Ten neutrons in the 0k17/2 shell with a Gaussian force: bounds on the ground state

Ten neutrons occupy one j = 17/2 orbit, a finite basis of 18 states. In MeV,
H = −2 n₀ − 1.14 n₂ − 0.52 n₄ − 0.26 n₆ − 0.11 n₈ + 0.12 n₁₂ + 0.24 n₁₄ + 0.38 n₁₆,
where n_J counts the pairs of angular momentum J = 0, 2, …, 16. The pair energies come, scaled and rounded, from an attraction ∝ exp(−r²/μ²) in even partial waves, and a repulsion half as strong in odd ones, with μ = 1 in units of the oscillator length. Bound E, the lowest of the 1,514 levels with any total spin I.

After allowing for any numerical error, bounds are rounded outwards (lower ones down, upper ones up), and the certificate's collected terms down. Gaps and percentages come from the printed numbers.

⟨H⟩ depends only on the mean n_J ≥ 0, so minimizing it under any conditions that every state obeys bounds E from below. There are 10·9/2 = 45 pairs, so E ≥ 45·(−2) = −90. That minimum has n₀ = 45.

The square of the rank-k multipole operator (k = 1, …, 17) can't be negative. Recoupled into pairs, it is G_k = 10 + 2 Σ R_k(J) n_J ≥ 0, with R_k(J) = −18{17/2 17/2 J; 17/2 17/2 k} (a 6j symbol). The eight holes form pairs too. In a channel of w = 2J + 1 states, reordering the operators counts h_J = n_J + w(1 − 2·10/18) ≥ 0 of them, so n₀ ≥ 1/9, n₂ ≥ 5/9, n₄ ≥ 1, n₆ ≥ 13/9, n₈ ≥ 17/9, n₁₀ ≥ 7/3, n₁₂ ≥ 25/9, n₁₄ ≥ 29/9 and n₁₆ ≥ 11/3. With v particles unpaired (the seniority), the quasi-spin Casimir gives n₀ = (10 − v)(10 − v)/36. The levels divide into 1 with v = 0, 8 with v = 2, 117 with v = 4, 550 with v = 6 and 838 with v = 8, so n₀ ≤ 25/9.

Of these 27 inequalities the minimum violates 18. Each step imposes the violated one that raises the bound most. Only the closest runners-up are named, and bounds come from the unrounded minima.
1. G₁₇ ≈ 10 − 2 n₀ − 1.4316 n₂ − 0.6507 n₄ − 0.1839 n₆ − 0.0311 n₈ − 0.003 n₁₀ − 0.0001 n₁₂ − 3×10⁻⁶ n₁₄ − 2×10⁻⁸ n₁₆ is −80 there. Imposing G₁₇ ≥ 0 gives E ≥ −13.353, at n₀ ≈ 0.950 and n₆ ≈ 44.05. In its place, G₁ (which was −80) would give −33.475, G₃ (which was −80) would give −36.626 and G₅ (which was −80) would give −41.088.
2. G₁ = 10 − (646 n₀ + 622 n₂ + 566 n₄ + 478 n₆ + 358 n₈ + 206 n₁₀ + 22 n₁₂ − 194 n₁₄ − 442 n₁₆)/323 is −57.1 there. Imposing G₁ ≥ 0 gives E ≥ −5.098, at n₀ ≈ 4.96, n₁₀ ≈ 27.35 and n₁₆ ≈ 12.69. In its place, G₁₅ (which was −19) would give −10.488, n₁₆ ≥ 11/3 would give −11.652 and G₄ (which was −22) would give −12.222.
3. Imposing n₀ ≤ 25/9 gives E ≥ −4.109, at n₀ = 25/9, n₂ ≈ 2.63, n₈ ≈ 21.62 and n₁₆ ≈ 17.97. In its place, G₁₅ (which was −4.8) would give −4.582.
4. Imposing n₄ ≥ 1 gives E ≥ −4.010, at n₀ = 25/9, n₂ ≈ 2.19, n₄ = 1, n₈ ≈ 20.94 and n₁₆ ≈ 18.08. In its place, G₁₅ (which was −8.6) would give −4.036.
5. G₁₅ ≈ 10 − 2 n₀ + 0.2848 n₂ + 0.6496 n₄ − 0.6249 n₆ − 0.6388 n₈ − 0.1798 n₁₀ − 0.0196 n₁₂ − 0.0008 n₁₄ − 7×10⁻⁶ n₁₆ is −7.66 there. Imposing G₁₅ ≥ 0 gives E ≥ −3.945, at n₀ = 25/9, n₂ ≈ 2.54, n₄ = 1, n₈ ≈ 3.05, n₁₀ ≈ 21.53 and n₁₆ ≈ 14.11. In its place, G₅ (which was −14) would give −3.948.
6. G₁₃ ≈ 10 − 2 n₀ + 0.9582 n₂ − 0.6115 n₄ + 0.2747 n₆ + 0.2067 n₈ − 0.6965 n₁₀ − 0.2793 n₁₂ − 0.0258 n₁₄ − 0.0005 n₁₆ is −8.11 there. Imposing G₁₃ ≥ 0 gives E ≥ −3.863, at n₀ = 25/9, n₂ ≈ 2.49, n₄ = 1, n₈ ≈ 6.24, n₁₀ ≈ 10.04, n₁₄ ≈ 19.92 and n₁₆ ≈ 2.53. In its place, G₅ (which was −26) would give −3.880.
7. G₃ = 10 − (9044 n₀ + 7091 n₂ + 3241 n₄ − 994 n₆ − 3766 n₈ − 3595 n₁₀ − 329 n₁₂ + 3640 n₁₄ + 1904 n₁₆)/4522 is −4.10 there. Imposing G₃ ≥ 0 gives E ≥ −3.830, at n₀ = 25/9, n₂ ≈ 2.49, n₄ = 1, n₈ ≈ 6.67, n₁₀ ≈ 7.82, n₁₂ ≈ 6.58, n₁₄ ≈ 12.06 and n₁₆ ≈ 5.61. In its place, G₉ (which was −9.0) would give −3.830.
8. Imposing n₆ ≥ 13/9 gives E ≥ −3.798, at n₀ = 25/9, n₂ = 7/3, n₄ = 1, n₆ = 13/9, n₈ ≈ 5.305, n₁₀ ≈ 7.239, n₁₂ ≈ 8.039, n₁₄ ≈ 10.537 and n₁₆ ≈ 6.325.
Now all 27 hold. For a certificate, subtract the conditions with rounded multipliers, collect terms, and give all 45 pairs the lowest coefficient:
H ≥ H − 0.6797 G₁₇ − 0.1774 G₁ − 0.214 (25/9 − n₀) − 0.06897 h₄ − 0.07082 G₁₅ − 0.02747 G₁₃ − 0.007979 G₃ − 0.02178 h₆
≥ −10.12771 + 0.14073 n₀ + 0.14068 n₂ + 0.14069 n₄ + 0.14069 n₆ + 0.14069 n₈ + 0.14067 n₁₀ + 0.14065 n₁₂ + 0.14063 n₁₄ + 0.14061 n₁₆
≥ −10.12771 + 45·0.14061 ≥ −3.801. The unrounded certificate, which isn't printed, proves the stronger −3.798.
Leaving out one group at a time, the linear program falls to −29.433 without the odd-rank G_k and to −3.872 without the hole pairs, and can spare seniority or the even-rank G_k.

Trial states in this sector bound E from above. The one of seniority 0, with n_J ≈ 2.78, 1.39, 2.50, 3.61, 4.72, 5.83, 6.94, 8.06, 9.17, gives E ≤ −3.647. The best vector in 1,514 determinants (70 ms), with n_J ≈ 2.77, 1.44, 2.41, 3.53, 4.71, 5.90, 7.06, 8.16, 9.01, gives E ≤ −3.6513. The best vector's excess of 0.1497 MeV over −3.801 comes from the certificate's terms (multiplier times value in the unrounded state), led by 0.06897·1.41 for h₄ (65%) and 0.02178·2.08 for h₆ (30%).

For O of the form a†a†a† (T1) or a†a†a (T2), the three-body terms of O†O + OO† ≥ 0 cancel, which leaves 46 matrix conditions on the n_J, of size ≤ 9. Step 8 violates 28, above all T2 at rank 15/2. That one implies −46 n₀ + 103 n₂ + 104 n₄ + 52 n₆ − 16 n₈ − 19 n₁₀ − 27 n₁₂ − 7 n₁₄ + 13 n₁₆ ≥ 0, where step 8 has −139, and this cut alone gives −3.738. With all 46, a minimum (uncertified) has n_J ≈ 2.77, 1.45, 2.39, 3.51, 4.71, 5.91, 7.08, 8.18, 8.99.
conditions | E ≥ | gap | time
sum rules | −90.000 | 1699% | <1 ms
linear program | −3.798 | 2.9% | 3 ms
+ T1 | −3.747 | 1.9% | 20 ms
+ T2 | −3.6521 | 0.016% | 70 ms
Gaps to the upper bound are shares of the 5.0837 MeV of binding below 1.4324, the mean energy of all states. So −3.6521 ≤ E ≤ −3.6513 MeV, with the lower bound from the T2 row, whose own certificate isn't printed.

At fixed I, Σ J(J + 1) n_J is fixed too, and each spin gets its own two lower bounds and upper bound. Here are eight of them.
I | levels | linear program | + T1, T2 | E ≤
0 | 12 | −3.80 | −3.66 | −3.65
1 | 10 | −2.66 | −1.90 | −0.44
2 | 32 | −3.34 | −2.89 | −2.75
3 | 30 | −2.91 | −2.28 | −1.46
4 | 51 | −3.27 | −2.83 | −2.20
5 | 48 | −2.83 | −2.21 | −1.42
6 | 66 | −3.17 | −2.74 | −1.93
7 | 61 | −2.71 | −2.10 | −1.22
The ground state lies at or below −3.65. Run on all 40 possible spins, listed or not, the linear program proves that it has I = 0, the least bound among the rest being −3.34 at I = 2.